Sturmian bounds for HeH₄⁵⁺ as a piece of the body-centred cubic lattice

Nuclei 1–5, of charges 2, 1, 1, 1, 1, are fixed at (0,0,0), (1,1,1), (2,2,0), (3,3,1) and (4,4,2), in units of 0.5/√3. An electron in ℝ³, at distances r₁, …, r₅ from them, has H = −½Δ − 2/r₁ − 1/r₂ − 1/r₃ − 1/r₄ − 1/r₅ in atomic units. We enclose its ground energy E.

Bounds are rounded outwards (lower ones down, upper ones up), and the ratios Mv/v up for E's lower bound and down for its upper one. Gaps and percentages of −E come from the printed bounds.

The point group is Cs, and no two sites are equivalent. The table gives the distances Rᵢⱼ, the potential of the other charges Zⱼ, and ⟨H⟩ (rounded up) in each nucleus's own 1s orbital. Distances, overlaps and matrices are shown rounded, but used unrounded.
site | to 1 | to 2 | to 3 | to 4 | to 5 | Σ Zⱼ/Rᵢⱼ | 1s energy
1 | 0 | 0.5 | 0.816 | 1.26 | 1.73 | 4.60 | −5.91
2 | 0.5 | 0 | 0.5 | 0.816 | 1.26 | 8.02 | −4.62
3 | 0.816 | 0.5 | 0 | 0.5 | 1 | 7.45 | −4.60
4 | 1.26 | 0.816 | 0.5 | 0 | 0.5 | 6.81 | −4.38
5 | 1.73 | 1.26 | 1 | 0.5 | 0 | 4.95 | −3.83
Site 1 gives E ≤ −5.91, and merging all 6 units of charge gives E ≥ −18.

In the inner product of −½Δ + k²/2, k/rᵢ = Σₙ Pᵢₙ/n, where Pᵢₙ projects on the n² Sturmians of shell n about site i (hydrogen orbitals, all with exponent k). So H ≥ −k²/2 exactly when K = Σ ZᵢPᵢₙ/n is at most k (Birman–Schwinger). Past shell N, replacing 1/n by 1/(N+1) raises K and gives a lower bound on E, while replacing it by 0 gives an upper bound. As Σₙ Pᵢₙ = 1, either leaves a finite matrix.

For N = 1, K ≤ 3 + ½Σ ZᵢPᵢ₁, and that sum's nonzero eigenvalues are those of Mᵢⱼ = S(Rᵢⱼ)Zⱼ, with the overlap S(R) = (1+kR)e^(−kR). For a positive v, the top one lies between the least and greatest (Mv)ᵢ/vᵢ (Collatz–Wielandt). At k = 4.2, S(0.5) = 0.380, S(0.816) = 0.144, S(1) = 0.078, S(1.26) = 0.032 and S(1.73) = 0.0057. Here are M and a v:
M | 1 | 2 | 3 | 4 | 5 | v | Mv/v
1 | 2 | 0.380 | 0.144 | 0.032 | 0.006 | 12 | 2.381
2 | 0.759 | 1 | 0.380 | 0.144 | 0.032 | 9 | 2.379
3 | 0.287 | 0.380 | 1 | 0.380 | 0.078 | 7 | 2.220
4 | 0.064 | 0.144 | 0.380 | 1 | 0.380 | 4 | 2.369
5 | 0.011 | 0.032 | 0.078 | 0.380 | 1 | 2 | 2.245
So K ≤ 3 + 2.381/2 ≤ 4.2, and E ≥ −8.82.
For the upper bound, K ≥ Σ ZᵢPᵢ₁. At k = 2.9, S(0.5) = 0.575, S(0.816) = 0.316, S(1) = 0.215, S(1.26) = 0.121 and S(1.73) = 0.040. Here are M and a v:
M | 1 | 2 | 3 | 4 | 5 | v | Mv/v
1 | 2 | 0.575 | 0.316 | 0.121 | 0.040 | 15 | 2.944
2 | 1.149 | 1 | 0.575 | 0.316 | 0.121 | 15 | 2.906
3 | 0.631 | 0.575 | 1 | 0.575 | 0.215 | 13 | 2.932
4 | 0.242 | 0.316 | 0.575 | 1 | 0.575 | 10 | 2.928
5 | 0.079 | 0.121 | 0.215 | 0.575 | 1 | 6 | 2.923
So K reaches 2.906 ≥ 2.9, and E ≤ −4.205.

More shells, with k tuned, give these bounds in interval arithmetic. Only functions invariant under Cs are needed, as the ground state is positive.
N | functions | tail 6/(N+1) | lower | upper | gap/(−E) | time
1 | 5 | 3 | −8.76 | −4.26 | 65% | 30 ms
2 | 20 | 2 | −7.38 | −5.87 | 22% | 30 ms
3 | 50 | 3/2 | −7.11 | −6.59 | 7.5% | 30 ms
4 | 100 | 6/5 | −7.03 | −6.82 | 3.0% | 40 ms
6 | 280 | 6/7 | −6.991 | −6.933 | 0.83% | 0.1 s
8 | 600 | 2/3 | −6.982 | −6.956 | 0.37% | 0.4 s
12 | 1820 | 6/13 | −6.9758 | −6.9679 | 0.11% | 4.9 s
From N = 8 to 12 the gap falls like N^−2.9. The upper bound passes site 1's −5.91 by N = 3. An uncertified Ritz calculation in 260 Gaussians gives −6.9727.

A cut only misprices the weight beyond it. Here, uncertified, are the N = 12 trial state's weights ⟨Pᵢₙ⟩ in percent, the Gaussians' ⟨1/rᵢ⟩ = −∂E/∂Zᵢ, and the same derivative of the N = 2 lower bound.
site | n=1 | 2 | 3 | 4 | 5 | n>5 | ⟨1/rᵢ⟩ | at N=2
1 | 48.3 | 33.0 | 13.4 | 3.2 | 1.0 | 1.1 | 1.87 | 2.37
2 | 60.9 | 32.0 | 4.5 | 1.1 | 0.6 | 0.9 | 2.09 | 2.25
3 | 46.5 | 37.9 | 10.3 | 2.4 | 1.1 | 1.8 | 1.85 | 1.86
4 | 21.5 | 33.7 | 27.1 | 9.2 | 3.4 | 5.1 | 1.35 | 1.39
5 | 4.4 | 16.8 | 29.7 | 24.8 | 10.9 | 13.4 | 0.868 | 1.09
So ⟨−½Δ⟩ ≈ −6.973 + 2×1.87 + 2.09 + 1.85 + 1.35 + 0.868 ≈ 2.9. Cutting only some sites from 8 shells to 2 drops the lower bound from −6.982 to −7.169 for {5} (2.7% of −E), −7.052 for {4} (1.0%), −7.022 for {1} (0.57%), −7.005 for {3} (0.33%) and −6.994 for {2} (0.17%).

Taking one nucleus away, with the others fixed, releases its repulsion less the rise in E:
removed | N | new E | repulsion lost | net energy released
1 | 10 | [−4.3441, −4.3413] | [9.1936, 9.1937] | [6.559, 6.570]
2 | 10 | [−5.114, −5.103] | [8.0194, 8.0195] | [6.146, 6.166]
3 | 10 | [−5.321, −5.303] | [7.4494, 7.4495] | [5.776, 5.803]
4 | 10 | [−5.790, −5.775] | [6.8141, 6.8142] | [5.613, 5.637]
5 | 10 | [−6.1668, −6.1585] | [4.9494, 4.9495] | [4.132, 4.149]
Losing nucleus 1 provably releases most among these.